The Neumann gap of a nonomino

· · · · A B
C D E F G ·
H · · I · ·

With ∂ψ/∂n = 0 on the boundary of these 9 unit squares, the continuum −∇² has λ₁ = 0. Bound λ₂. Refine the bounds with high-order elements.

Bounds are rounded outwards (lower ones down, upper ones up). Widths come from the printed bounds.

Let m be the mean of ψ on a square. Over adjacent pairs, Σ(m − m′)² ≤ ∫|∇ψ|², and the variance within the squares is at most ∫|∇ψ|²/π². Adding the variances between and within them gives 1/λ₂ ≤ 1/a + 1/π², where a is the gap of the squares' graph Laplacian.

The graph is a tree. Join every pair of squares by its path. By Cauchy–Schwarz, 9/a is at most the largest total length of the paths through one link.

link | smaller side | sizes | each side's summed distances to it | total length
EF | CDEH | 4, 5 | 6, 7 | 4×5 + 5×6 + 4×7 = 78
DE | CDH | 3, 6 | 3, 12 | 3×6 + 6×3 + 3×12 = 72
FG | ABG | 3, 6 | 3, 11 | 3×6 + 6×3 + 3×11 = 69
CD | CH | 2, 7 | 1, 18 | 2×7 + 7×1 + 2×18 = 57
AG | AB | 2, 7 | 1, 17 | 2×7 + 7×1 + 2×17 = 55
CH | H | 1, 8 | 0, 25 | 8 + 25 = 33
AB | B | 1, 8 | 0, 24 | 8 + 24 = 32
FI | I | 1, 8 | 0, 16 | 8 + 16 = 24

So a ≥ 3/26 and λ₂ ≥ 0.114. The Laplacian has the diagonal (2, 1, 2, 2, 2, 3, 2, 1, 1). With 0.15 taken off it, the pivots are 1.85, 0.309, 1.85, 1.31, 1.09, 1.93, −0.153, 0.108, 0.043. Only G's is negative, so a > 0.15 and λ₂ ≥ 0.147. From above, try a bilinear ψ with these corner values:

  ·   ·   ·   · −16 −17 −18
 21  17   9  −1 −12 −16 −18
 22  19   9  −3  −9 −13   ·
 22  23   ·  −7  −6   ·   ·

Summed from A to I, ∫|∇ψ|² = (84 + 16 + 88 + 496 + 736 + 460 + 150 + 46 + 88)/6 = 1082/3, ∫ψ² = (8412 + 10720 + 14086 + 6808 + 808 + 1630 + 5700 + 16660 + 1438)/36 = 33131/18 and ∫ψ = 3/4. Without its mean, ψ gives λ₂ ≤ 0.196. On triangles of diameter h, Crouzeix–Raviart elements with Liu's correction, and conforming linear ones, give these lower and upper bounds:

h | edges | lower | upper | width/upper | time
1 | 64 | 0.162 | 0.198 | 18% | 6 ms
1/2 | 236 | 0.172 | 0.187 | 8.0% | 20 ms
1/4 | 904 | 0.1764 | 0.1819 | 3.0% | 20 ms
1/8 | 3536 | 0.1780 | 0.1802 | 1.2% | 0.1 s (also bounding λ₃ to λ₆)

The finest mesh also proves λ₃ ≥ ρ = 0.623. For a normalized trial state u of energy Λ < ρ and a field σ with div σ = −Λu and σ·n = 0 on the walls, let η² = ∫|σ − ∇u|². Lehmann–Goerisch gives 1/λ₂ ≤ 1/Λ + ρη²/(Λ²(ρ − Λ)).

degree | triangles | η² | lower | upper Λ | width/upper | time
2 | 36 | 0.00423 | 0.1762 | 0.18207 | 3.2% | 10 ms
3 | 156, graded | 5.44×10⁻⁵ | 0.179037 | 0.179114 | 0.043% | 20 ms
4 | 276, graded | 1.47×10⁻⁶ | 0.1790736 | 0.1790757 | 0.0012% | 60 ms